Ground-state bootstrap of three planar rotors with chiral coupling

The angles φⱼ have period 2π, and nⱼ = −i ∂/∂φⱼ has no cut-off. H = 0.5n₁² + n₂² + n₃² + V, with
  V = −cos 2φ₁ + 2 sin(φ₁ − φ₂) − cos 2φ₂ + 2 sin(φ₂ − φ₃) − cos 2φ₃.
Bound the ground energy E₀ on both sides.

Bounds are rounded outwards (lower ones down, upper ones up). Gaps and growth factors come from the printed numbers.

The ground state is invariant under (φ₁, φ₂, φ₃) → (−φ₁, −φ₂ + π, −φ₃) and (φ₁, φ₂, φ₃) → (φ₁ + π, φ₂ + π, φ₃ + π). For an angle θ, write i[H, θ] = 2κm with [θ, m] = i, and V′ = i[m, V]. The stationarity of m sin tθ is the recursion 2κt⟨m cos tθ m⟩ = ⟨V′ sin tθ⟩ − ½κt³⟨cos tθ⟩. For instance, at t = 1:
  θ = 2φ₁: κ = 2, m = 0.5n₁, V′ = sin 2φ₁ + cos(φ₁ − φ₂)
    ⟨m cos θ m⟩ = 0.125 − 0.25⟨cos 2φ₁⟩ + 0.125⟨sin(φ₁ + φ₂)⟩ − 0.125⟨cos 4φ₁⟩ + 0.125⟨sin(3φ₁ − φ₂)⟩
  θ = φ₁ − φ₂: κ = 1.5, m = (n₁ − 2n₂)/3, V′ = (2 sin 2φ₁ + 6 cos(φ₁ − φ₂) − 4 sin 2φ₂ − 4 cos(φ₂ − φ₃))/3
    ⟨m cos θ m⟩ = (12⟨cos(φ₁ + φ₂)⟩ − 8⟨sin(φ₁ − φ₃)⟩ − 9⟨cos(φ₁ − φ₂)⟩ − 4⟨cos(3φ₁ − φ₂)⟩ + 12⟨sin(2φ₁ − 2φ₂)⟩ − 8⟨sin(φ₁ − 2φ₂ + φ₃)⟩ − 8⟨cos(φ₁ − 3φ₂)⟩)/36
  θ = 2φ₂: κ = 4, m = 0.5n₂, V′ = −cos(φ₁ − φ₂) + sin 2φ₂ + cos(φ₂ − φ₃)
    ⟨m cos θ m⟩ = (1 − ⟨sin(φ₁ + φ₂)⟩ − 4⟨cos 2φ₂⟩ + ⟨sin(φ₂ + φ₃)⟩ + ⟨sin(φ₁ − 3φ₂)⟩ − ⟨cos 4φ₂⟩ + ⟨sin(3φ₂ − φ₃)⟩)/16

For a real periodic F, H is the local energy ε = (H exp F)/exp F plus a positive form in the operators ∂ⱼ − ∂ⱼF. Take
  F = 0.31 cos 2φ₁ − 0.55 sin(φ₁ − φ₂) + 0.12 cos 2φ₂ − 0.46 sin(φ₂ − φ₃) + 0.2 cos 2φ₃
  ∂₁F = −0.62 sin 2φ₁ − 0.55 cos(φ₁ − φ₂)
  ∂₂F = 0.55 cos(φ₁ − φ₂) − 0.24 sin 2φ₂ − 0.46 cos(φ₂ − φ₃)
  ∂₃F = 0.46 cos(φ₂ − φ₃) − 0.4 sin 2φ₃
  ε = −0.643375 − 0.38 cos 2φ₁ − 0.0385 sin(φ₁ + φ₂) + 0.253 cos(φ₁ − φ₃) + 1.175 sin(φ₁ − φ₂) − 0.52 cos 2φ₂ + 0.0736 sin(φ₂ + φ₃) + 1.08 sin(φ₂ − φ₃) − 0.2 cos 2φ₃ + 0.0961 cos 4φ₁ − 0.1705 sin(3φ₁ − φ₂) − 0.226875 cos(2φ₁ − 2φ₂) + 0.253 cos(φ₁ − 2φ₂ + φ₃) − 0.132 sin(φ₁ − 3φ₂) + 0.0288 cos 4φ₂ − 0.1104 sin(3φ₂ − φ₃) − 0.2116 cos(2φ₂ − 2φ₃) − 0.184 sin(φ₂ − 3φ₃) + 0.08 cos 4φ₃
A sum of squares proves ε ≥ −2.73, so E₀ ≥ −2.73.

At level L, an operator O combines products of up to L of V's exponentials, and of up to L − 1 with one nⱼ. Every state has ⟨O†O⟩ ≥ 0, and the ground state is stationary and has ⟨O†[H, O]⟩ ≥ 0 too. The least and greatest ⟨H⟩ that they allow bound E₀, by exactly checked semidefinite duals. The gap is from the lower bound to the best trial energy, relative to the energy gained from V, −E₀ ≈ 2.08.

L | operators | lower, from ⟨O†O⟩ alone | lower | upper | gap | seconds
1 | 14 | −2.61 | −2.42 | none | 0.16 | 0.1
2 | 86 | −2.122 | −2.097 | 0.21 | 0.0096 | 35

Trial states give E₀ ≤ −1.76 (a product state) and E₀ ≤ −2.077 (all |nⱼ| ≤ 9). With constraints left out at level 2:

restriction | lower | distance from the best trial energy grows by
no exponential multiplies an nⱼ | −2.162 | ×4.3
no new operator uses 2φ₂ | −2.111 | ×1.7
no new operator uses φ₂ − φ₃ | −2.146 | ×3.5

The constraints bound other means too. The last two columns are uncertified.

mean of | certified at level 2, with ⟨H⟩ ≤ the trial energy | an optimum of ⟨O†O⟩ ≥ 0 at level 1 | product state
sin(φ₁ − φ₂) | [−0.691, −0.644] | −0.68 | −0.64
sin(φ₂ − φ₃) | [−0.663, −0.608] | −0.65 | −0.58
cos 2φ₁ | [0.35, 0.51] | 0.52 | 0.59
cos 2φ₂ | [−0.11, 0.02] | −0.064 | −0.26

Second-order perturbation theory gives −2.833, which is provably too low. The harmonic approximation min V + ½Σω, with min V ≈ −5.196 and ω ≈ 1.68, 2.63, 3.57, gives −1.256, which is provably too high.